Delsarte–Yudin bounds for 30 axes on ℝP³ with the Coulomb repulsion 1/r

N = 30 undirected axes in ℝ⁴ act as classical particles. Two at an angle θ have the distance r = sin θ. (As unit quaternions they are orientations of a rigid body, and θ is half the rotation angle.) The energy E sums 1/r over all 435 pairs, and E₀ is its minimum.

Bounds are rounded outwards (lower ones down, upper ones up). Gaps come from the printed bounds.

With t = cos²θ, a pair has f(t) = 1/(1 − t)^(1/2). The zonal polynomials of ℝP³ are P₁ = (4t − 1)/3, P₂ = (16t² − 12t + 1)/5, P₃ = (64t³ − 80t² + 24t − 1)/7, P₄ = (256t⁴ − 448t³ + 240t² − 40t + 1)/9, … By the addition theorem, each structure factor S_k = 1 + (1/15) Σ_pairs P_k(t) is a sum of squares. For h = Σ c_k P_k,
E = 450 c₀ − 15 h(1) + Σ_pairs (f − h) + 15 Σ_(k≥1) c_k S_k,
so E₀ ≥ 450 c₀ − 15 h(1) if h ≤ f and c₁, c₂, … ≥ 0.

Where should h touch f? The uniform moments are ⟨t^j⟩ = 1/4, 1/8, 5/64, 7/128, … If S₁ to S_m vanished, a particle's 29 partners would have Σ t^j = 30⟨t^j⟩ − 1 = 13/2, 11/4, 43/32, 41/64, … up to j = m. Rule m, the Gauss or Radau quadrature for these sums, puts w partners at each root t of a polynomial. As f's derivatives are nonnegative, its Hermite interpolant there is an h ≤ f. Each has c_k ≥ 0, and proves E₀ ≥ 15 Σ w f. The last column is the rule's own 1 + Σ w P_(m+1)(t), which no real configuration can make negative. All entries are calculated from the unrounded t and w.
m | polynomial | t (w) | f(t) | lower bound | S_(m+1)
1 | 58t − 13 | 0.224 (29) | 1.135 | 493.8 | −4.1
2 | t(26t − 11) | 0 (13.64), 11/26 (15.36) | 1.000, 1.317 | 507.95 | −1.6
3 | 32t² − 18t + 1 | 1/16 (18.29), 1/2 (10.71) | 1.033, 1.414 | 510.565 | 0.83
At m = 4, the rule has a root outside (0, 1). Rule 3 has S₅ = 3.6, S₆ = −1.3, S₇ = 1.3, S₈ = 1.2, S₉ = 1.5.

For an explicit h of degree 3, round the nodes to 0.05, 0.05, 0.5, 0.5 (doubled where h is tangent). Calculated unrounded and shown to 5 decimals, f's divided differences are
order 0: 1.02598, 1.02598, 1.41421, 1.41421
order 1: 0.53999, 0.86274, 1.41421
order 2: 0.71724, 1.22549
order 3: 1.12944
h = 1.02598 + 0.53999(t − 0.05) + 0.71724(t − 0.05)² + 1.12944(t − 0.05)²(t − 0.5)
= 0.99936 + 0.52756t + 0.03957t² + 1.12944t³
= 1.22443 + 0.89441 P₁ + 0.45355 P₂ + 0.12353 P₃.
Here f − h = (t − 0.05)²(t − 0.5)² f⁽⁴⁾(ξ)/24 ≥ 0, h(1) = 2.6959 and E₀ ≥ 510.55.

Rule 3 violates S₆ ≥ 0. Linear programs go further, with h ≤ f proved in interval arithmetic.
degree | k > 3 held at S_k ≈ 0 | nearest shells t (w) with w ≥ 0.01, uncertified | lower bound | next S_k ≤ −0.002 (k ≤ 16) | seconds
6 | 6 | 0 (4.84), 0.095 (13.99), 0.508 (10.17) | 510.686 | S₇ = −0.079 | 0.06
7 | 6, 7 | 0.008 (5.99), 0.101 (12.88), 0.508 (10.13) | 510.692 | – | 0.06

The best of 1000 numerical descents has, numerically, 6 kinds of site (5 + 5 + 5 + 5 + 5 + 5), with t from 4×10⁻⁵ to 0.603. Its verified energy gives 510.692 ≤ E₀ ≤ 511.044. Random positions average 553.86, so the correlation energy (the amount that the upper bound saves) is 42.82. Relative to the correlation energy, the gap is 40% at degree 1, 7.2% at 2, 1.1% at 3, 0.84% at 6 and 0.82% at 7.

Of the remaining gap of 0.352, Σ (f − h) supplies 55.3% (all shares are uncertified, and from unrounded values). Here the trial's pairs are assigned to the relaxed optimum's nearest shell in t:
r | partners, relaxed | partners, trial | share of gap
0.701 | 10.1 | 10.33 | 49.9%
0.948 | 12.9 | 9.33 | 5.2%
0.996 | 5.99 | 9.33 | 0.2%
The S_k supply 44.7%. Forbidding P_k at degree 7 adds the last column to the relative gap. A 0 means zero within the solvers' tolerance.
k | c_k | relaxed S_k | trial S_k | share of gap | loss
1 | 0.896 | 0 | 2.4×10⁻⁵ | 0.1% | 157%
2 | 0.453 | 0 | 0.0028 | 5.4% | 35%
3 | 0.126 | 0 | 0.011 | 5.9% | 6.1%
4 | 0 | 1.1 | 1.3 | 0% | 0
5 | 0 | 2.8 | 2.2 | 0% | 0
6 | 0.0130 | 0 | 0.27 | 15.1% | 0.30%
7 | 0.00584 | 0 | 0.73 | 18.2% | 0.016%

No slack term can exceed the gap, so a ground state has every r ≥ 0.4 (by interval bounds on the last f − h; the trial's least is 0.630) and S₁ ≤ 0.352/(15c₁) ≤ 0.027.